Is there a gap in a qutrit chain with the moves 012 ↔ 112 and 100 ↔ 102?

Each site of an infinite chain has the states |0⟩, |1⟩, |2⟩, and H = Σhᵢ, where hᵢ acts on 3 consecutive sites as 2P₁ + 2P₂ + P₃, with orthogonal projectors on
P₁: 2|012⟩ − 3|112⟩
P₂: 2|100⟩ + |102⟩
P₃: |022⟩
Bound Δ, the infimum of the positive spectrum over all finite defects and domain walls between zero-energy states.

All bounds are rounded outwards (lower ones down, upper ones up). The percentage width comes from the printed bounds.

Up to period 3, the repeating patterns on which no term acts are 0, 1, 2, 01, 02, 12, 002, 011 and 122.

Upper bounds. H maps a finite defect in such patterns only to other shapes and positions of it, and any positive level among these is at least Δ. A search of thousands of defects for low levels gave these examples:
- …111 000… and …111 02 000… form a closed class, which stays in place. On it 5H = [[8,4], [4,2]]. Here there is 1 zero mode, and the next level is 2.
- …000 222… cannot move. On it H = 1.
- …111 002 000… and …111 022 000… form a closed class, which stays in place. On it 5H = [[8,4], [4,7]]. Here the lowest level is (15 − √65)/10 ≤ 0.693775.

On 4 sites, h₁+h₂ splits the strings on which it acts into connected classes:
0012 0112 (and 10 more with this spectrum): [[8,−12], [−12,18]]/13, eigenvalues 0, 2
0022 (and 4 more with this spectrum): 1
1002 1022: [[8,4], [4,7]]/5, characteristic polynomial 5x² − 15x + 8, eigenvalues (15 − √65)/10, (15 + √65)/10

On 5 sites, h₁+h₂+h₃ has these classes:
00012 00112 (and 45 more with this spectrum): [[8,−12], [−12,18]]/13, eigenvalues 0, 2
00022 (and 19 more with this spectrum): 1
01002 01022 (and 4 more with this spectrum): [[8,4], [4,7]]/5, characteristic polynomial 5x² − 15x + 8, eigenvalues (15 − √65)/10, (15 + √65)/10
10012 10112 10212: [[144,−60,52], [−60,90,0], [52,0,26]]/65, characteristic polynomial x(65x² − 260x + 196), eigenvalues 0, (130 − 8√65)/65, (130 + 8√65)/65
10022 10222: [[13,4], [4,7]]/5, eigenvalues 1, 3

A short certificate, checked exactly, is M = 0.8{h₁,h₂} + 0.2{h₂,h₃} + {h₁,h₃} + ΣᵢΣ_P aᵢ(P) g(P) Pᵢ ≥ 0, where h = Σg(P) P:
projector | g | a₁, a₂, a₃ | g − Σa
P₁ | 2 | 0.2, 0.2, 0.94 | 0.66
P₂ | 2 | 1.05, 0.25, 0.04 | 0.66
P₃ | 1 | 0.01, 0.25, 0.08 | 0.66
The anticommutators have total weight 1 at each distance up to 2, as in H², and farther terms commute and have products ≥ 0. So the translates of M add up to at most H² − 0.66H, and Δ ≥ 0.66. On each class of connected states on which a term acts, M is
00012 00112 (and 7 more with this spectrum): [[188,−282], [−282,423]]/325, eigenvalues 0, 47/25
00022 (and 4 more with this spectrum): 2/25
00100 00102 (and 8 more with this spectrum): [[8,4], [4,2]]/125, eigenvalues 0, 2/25
00120 01120 (and 17 more with this spectrum): [[8,−12], [−12,18]]/65, eigenvalues 0, 2/5
00220 (and 5 more with this spectrum): 1/4
01000 01020 (and 5 more with this spectrum): [[4,2], [2,1]]/10, eigenvalues 0, 1/2
01002 01022 (and 2 more with this spectrum): [[20,18], [18,17]]/50, characteristic polynomial 1250x² − 925x + 8, eigenvalues 0.00875, 0.731
02200 (and 8 more with this spectrum): 1/100
10000 10200 (and 4 more with this spectrum): [[84,42], [42,21]]/50, eigenvalues 0, 21/10
10012 10112 10212: [[2748,−1524,866], [−1524,846,−480], [866,−480,273]]/650, eigenvalues 0, 0.00121, 5.95
10020 10220 (and 1 more with this spectrum): [[168,148], [148,131]]/100, characteristic polynomial 2500x² − 7475x + 26, eigenvalues 0.00348, 2.99
10022 10222: [[496,228], [228,131]]/100, characteristic polynomial 2500x² − 15675x + 3248, eigenvalues 0.215, 6.06

Lower bounds. Let εₘ be the least nonzero level of m consecutive terms with open ends. Terms more than 2 apart commute, so their products are ≥ 0, and ‖h‖ ≤ 2. Squaring the block and adding its translates, as Knabe did, then gives Δ ≥ (mεₘ − 2² × 2)/(m − 2), which no length below makes positive. More flexibly, a semidefinite program makes Σᵢⱼhᵢhⱼ/(m − |i − j|) − γΣhᵢ/m + Y⊗1 − 1⊗Y ≥ 0 on the block, where Y acts on the excited states of m − 1 terms, within each class of strings that they connect. Over all translates Y cancels and only distant products are missing, so H² ≥ γH and Δ ≥ γ.
m | largest matrix | εₘ ≥ | in the class of | unknowns in Y | γ | seconds
3 | 3 | 0.6937 | 01002 | 19 | 0.693774 | 0.1
4 | 4 | 0.6937 | 001002 | – | not run | 0.03
5 | 4 | 0.6937 | 0001002 | – | not run | 0.09

What mattered at m = 3. Each version of that inequality is limited by a worst block state (uncertified), whose products at distance 0, 1, … add up to about the best γ, in units of its energy. With Y = 0 it has 50, ≈0, 50% of its energy on successive terms, whereas Y forces equal shares.
version | % of its energy in the leading parts of h | products by distance | γ
Y = 0 | P₁: 50, P₂: 50 | 2.000, ≈0, −2.977 | none
full | P₃: 81, P₂: 19 | 1.190, −0.496, ≈0 | 0.693774

So 0.693774 ≤ Δ ≤ 0.693775, a width of under 0.001% of the upper bound.